Particular solutions in a convex hexagon

The vertices are A(0, 0), B(3, 0), C(3, 2), D(2, 3), E(1, 3) and F(0, 2), anticlockwise. Enclose the lowest eigenvalues of the continuum −∇² with hard walls.

Bounds are rounded outwards (lower ones down, upper ones up), and the relative error ε is rounded up.

In polar coordinates about a corner, with θ = 0 on the next side and continuous across the polygon, write [ν] = J_ν(1.54r) sin νθ. If ν is a multiple of 180°/angle, this vanishes on both adjacent sides. The sum u of the terms below solves −∇²u = 1.54²u exactly, and is fitted to be small on the walls. Every fit starts from an accurate finite-element estimate of the level.

corner | angle | terms | r, θ at (1.6, 1.4) | value there
A | 90° | 2.98[2] − 0.48[4] | 2.126, 41.2° | 1.3954
B | 90° | 2.94[2] + 0.47[4] | 1.980, 45.0° | 1.4303
C | 135° | 2.41[4/3] − 6.44[8/3] + 8.81[4] | 1.523, 68.2° | 0.8323
D | 135° | −0.03[4/3] − 3.42[8/3] + 22.6[4] | 1.649, 76.0° | −1.0857
E | 135° | −0.03[4/3] + 3.4[8/3] + 22.6[4] | 1.709, 65.6° | −1.8759
F | 135° | 2.42[4/3] + 6.44[8/3] + 8.85[4] | 1.709, 69.4° | 0.3008

side | u at its midpoint, corner by corner | proved bound on its size along the side
AB | 4.3863 − 4.3886 − 4.3927 + 4.3931 = −0.0019 | 0.0056
BC | −0.0125 + 5.3648 − 1.2234 − 4.1269 = 0.0020 | 0.0080
CD | −0.300 + 0.522 + 0.749 − 0.957 = 0.014 | 0.033
DE | 0.159 + 0.156 − 0.145 − 0.141 = 0.029 | 0.030
EF | 0.530 − 0.296 − 0.965 + 0.745 = 0.014 | 0.031
FA | −0.0111 − 4.1102 − 1.2306 + 5.3582 = 0.0063 | 0.0095

On the disc of radius 1.4 about (1.6, 1.4), the angular mean of u is 0.997 J₀(1.54r), whose square integrates to 0.997²π×1.4²(J₀² + J₁²), with J₀ = 0.135 and J₁ = 0.562 at the rim. So ‖u‖ ≥ 1.42. Then ε = (wall maximum)√area/‖u‖ ≤ 0.033√8/1.42 ≤ 0.066, and Moler–Payne puts a level between 1.54²/(1 ± ε), in [2.22, 2.54]. It is λ₁, since finite elements prove λ₂ ≥ 5.87. Longer sums, with the wavenumber refitted, give:

terms | relative error ε | lower | upper | time
24 | 0.00022 | 2.3888 | 2.3900 | 0.2 s
32 | 1.2×10⁻⁵ | 2.389353 | 2.389411 | 0.3 s
40 | 7.6×10⁻⁷ | 2.3893799 | 2.3893836 | 0.4 s

With one corner left out and all 40 terms placed at the others, ε is 0.012 without F (ν = 4/3), 0.011 without C (ν = 4/3), 0.0080 without D (ν = 4/3), 0.0076 without E (ν = 4/3), 1.4×10⁻⁶ without A (ν = 2) and 1.2×10⁻⁶ without B (ν = 2).

Higher levels are enclosed in the same way, and numbered by finite-element bounds on their neighbours.

level | the one before ≤ | the next ≥ | ε, 40 terms | enclosure
2 | 2.39 | 5.99 | 6.7×10⁻⁷ | 5.9252842 to 5.9252922
3 | 5.93 | 10.1 | 9.0×10⁻⁶ | 6.04902 to 6.04914
4 | 6.05 | 11.0 | 3.0×10⁻⁵ | 10.31525 to 10.31588